Seven neutrons in the 0i13/2 shell with a repulsion in J = 12 pairs alone: bounds on the ground state

Seven neutrons occupy one j = 13/2 orbit, a finite basis of 14 states. In MeV,
H = n₁₂,
where n_J counts the pairs of angular momentum J = 0, 2, …, 12. The lowest level thus has as few J = 12 pairs as its quantum numbers permit. Bound E, the lowest of the 169 levels with any total spin I.

Bounds are rounded outwards (lower ones down, upper ones up), and the certificate's collected terms down. Gaps and percentages come from the printed numbers.

⟨H⟩ depends only on the mean n_J ≥ 0, so minimizing it under any conditions that every state obeys bounds E from below. There are 7·6/2 = 21 pairs, so E ≥ 21·0 = 0. That minimum has n₀ = 21.

The square of the rank-k multipole operator (k = 1, …, 13) can't be negative. Recoupled into pairs, it is G_k = 7 + 2 Σ R_k(J) n_J ≥ 0, with R_k(J) = −14{13/2 13/2 J; 13/2 13/2 k} (a 6j symbol). With v particles unpaired (the seniority), the quasi-spin Casimir gives n₀ = (7 − v)(9 − v)/28. The levels divide into 1 with v = 1, 20 with v = 3, 81 with v = 5 and 67 with v = 7, so n₀ ≤ 12/7.

Of these 14 inequalities the minimum violates eight. Each step imposes the violated one that raises the bound most. Only the closest runners-up are named, and bounds come from the unrounded minima.
1. G₁ = 7 − (390 n₀ + 366 n₂ + 310 n₄ + 222 n₆ + 102 n₈ − 50 n₁₀ − 234 n₁₂)/195 is −35 there. Imposing G₁ ≥ 0 gains nothing, but moves the minimum to n₈ ≈ 15.89 and n₁₀ ≈ 5.11.
2. G₂ = 7 + (260 n₀ + 213 n₂ + 115 n₄ − 6 n₆ − 106 n₈ − 125 n₁₀ + 13 n₁₂)/130 is −10.9 there. Imposing G₂ ≥ 0 gains nothing, but moves the minimum to n₀ ≈ 4.28, n₈ ≈ 3.49 and n₁₀ ≈ 13.23.
3. G₃ = 7 − (48620 n₀ + 31603 n₂ + 2105 n₄ − 19994 n₆ − 16654 n₈ + 10725 n₁₀ + 17303 n₁₂)/24310 is −5.01 there. Imposing G₃ ≥ 0 gives E ≥ 0.38, at n₂ = 1/16, n₄ ≈ 6.83, n₁₀ ≈ 13.71 and n₁₂ ≈ 0.388. In its place, G₇ (which was −8.5) would give no gain.
4. G₇ = 7 − (1385670 n₀ − 330429 n₂ − 177745 n₄ + 409149 n₆ − 465201 n₈ + 488675 n₁₀ + 155727 n₁₂)/692835 is −0.98 there. Imposing G₇ ≥ 0 gives E ≥ 0.50, at n₂ = 45/64, n₄ ≈ 5.80, n₈ ≈ 0.843, n₁₀ ≈ 13.15 and n₁₂ ≈ 0.505. In its place, G₉ (which was −3.6) would give 0.46.
5. G₉ = 7 − (193154 n₀ − 96577 n₂ + 74727 n₄ − 68471 n₆ + 59179 n₈ + 38051 n₁₀ + 2171 n₁₂)/96577 is −2.49 there. Imposing G₉ ≥ 0 gives E ≥ 0.59, at n₂ ≈ 1.51, n₄ ≈ 4.22, n₆ ≈ 0.729, n₈ = 22/19, n₁₀ ≈ 12.79 and n₁₂ ≈ 0.591. In its place, G₈ (which was −0.45) would give 0.56.
6. G₈ = 7 + (41990 n₀ − 17119 n₂ + 7885 n₄ − 3489 n₆ + 4401 n₈ − 14675 n₁₀ − 1703 n₁₂)/20995 is −1.51 there. Imposing G₈ ≥ 0 gives E ≥ 0.83, at n₀ ≈ 0.690, n₂ ≈ 1.81, n₄ ≈ 2.32, n₆ ≈ 0.933, n₈ ≈ 2.77, n₁₀ ≈ 11.63 and n₁₂ ≈ 0.837.
Now all 14 hold. For a certificate, subtract the conditions with rounded multipliers, collect terms, and give all 21 pairs the lowest coefficient:
H ≥ H − 0.4976 G₁ − 0.3723 G₂ − 0.1153 G₃ − 0.0568 G₇ − 0.1035 G₉ − 0.1629 G₈
≥ −9.1588 + 0.4760 n₀ + 0.4760 n₂ + 0.4760 n₄ + 0.4760 n₆ + 0.4759 n₈ + 0.4759 n₁₀ + 0.4760 n₁₂
≥ −9.1588 + 21·0.4759 ≥ 0.83.
Leaving out one group at a time, the linear program falls to 0.00 without the even-rank G_k and to 0.00 without the odd-rank G_k, and can spare seniority.

Trial states in this sector bound E from above. The one of seniority 1, with n_J ≈ 1.71, 1.07, 1.93, 2.79, 3.64, 4.50, 5.36, gives E ≤ 5.36. The best vector in 169 determinants (10 ms), with n_J ≈ 0.29, 1.50, 2.36, 2.49, 3.74, 8.10, 2.52, gives E ≤ 2.53. The best vector's excess of 1.70 MeV over 0.83 comes from the certificate's terms (multiplier times value in the unrounded state), led by 0.3723·1.41 for G₂ (31%), 0.1153·3.52 for G₃ (24%), 0.1629·1.74 for G₈ (17%), 0.1035·2.32 for G₉ (14%) and 0.0568·2.51 for G₇ (8%).

For O of the form a†a†a† (T1) or a†a†a (T2), the three-body terms of O†O + OO† ≥ 0 cancel, which leaves 34 matrix conditions on the n_J, of size ≤ 7. Step 6 violates 25, above all T2 at rank 11/2. That one implies −96 n₀ + 30 n₂ + 24 n₄ + 68 n₆ + 78 n₈ − 53 n₁₀ − 6 n₁₂ ≥ 0, where step 6 has −298, and this cut alone gives 1.32. With all 34, a minimum (uncertified) has n_J ≈ 0.20, 1.61, 2.72, 2.06, 3.42, 8.82, 2.18.
conditions | E ≥ | gap | time
sum rules | 0.00 | 78% | <1 ms
linear program | 0.83 | 52% | 2 ms
+ T1 | 1.87 | 20% | 20 ms
+ T2 | 2.17 | 11% | 50 ms
Gaps to the upper bound are shares of the 3.24 MeV of binding below 5.77, the mean energy of all states. So 2.17 ≤ E ≤ 2.53 MeV, with the lower bound from the T2 row, whose own certificate isn't printed.

At fixed I, Σ J(J + 1) n_J is fixed too, and each spin gets its own two lower bounds and upper bound. Here are eight of them.
I | levels | linear program | + T1, T2 | E ≤
1/2 | 3 | 0.99 | 2.17 | 3.80
3/2 | 4 | 0.87 | 2.18 | 4.01
5/2 | 7 | 0.92 | 2.19 | 2.53
7/2 | 9 | 0.99 | 2.24 | 3.08
9/2 | 10 | 1.08 | 2.32 | 3.21
11/2 | 11 | 1.20 | 2.43 | 2.76
13/2 | 13 | 1.33 | 2.56 | 3.17
15/2 | 12 | 1.48 | 2.71 | 3.39
The ground state lies at or below 2.53. Run on all 24 possible spins, listed or not, the linear program leaves I ≤ 23/2 for it, the least bound among the rest being 2.55 at I = 25/2. Adding T1 and T2 leaves I ≤ 11/2, the least bound among the rest being 2.55 at I = 25/2, where only the linear program was run.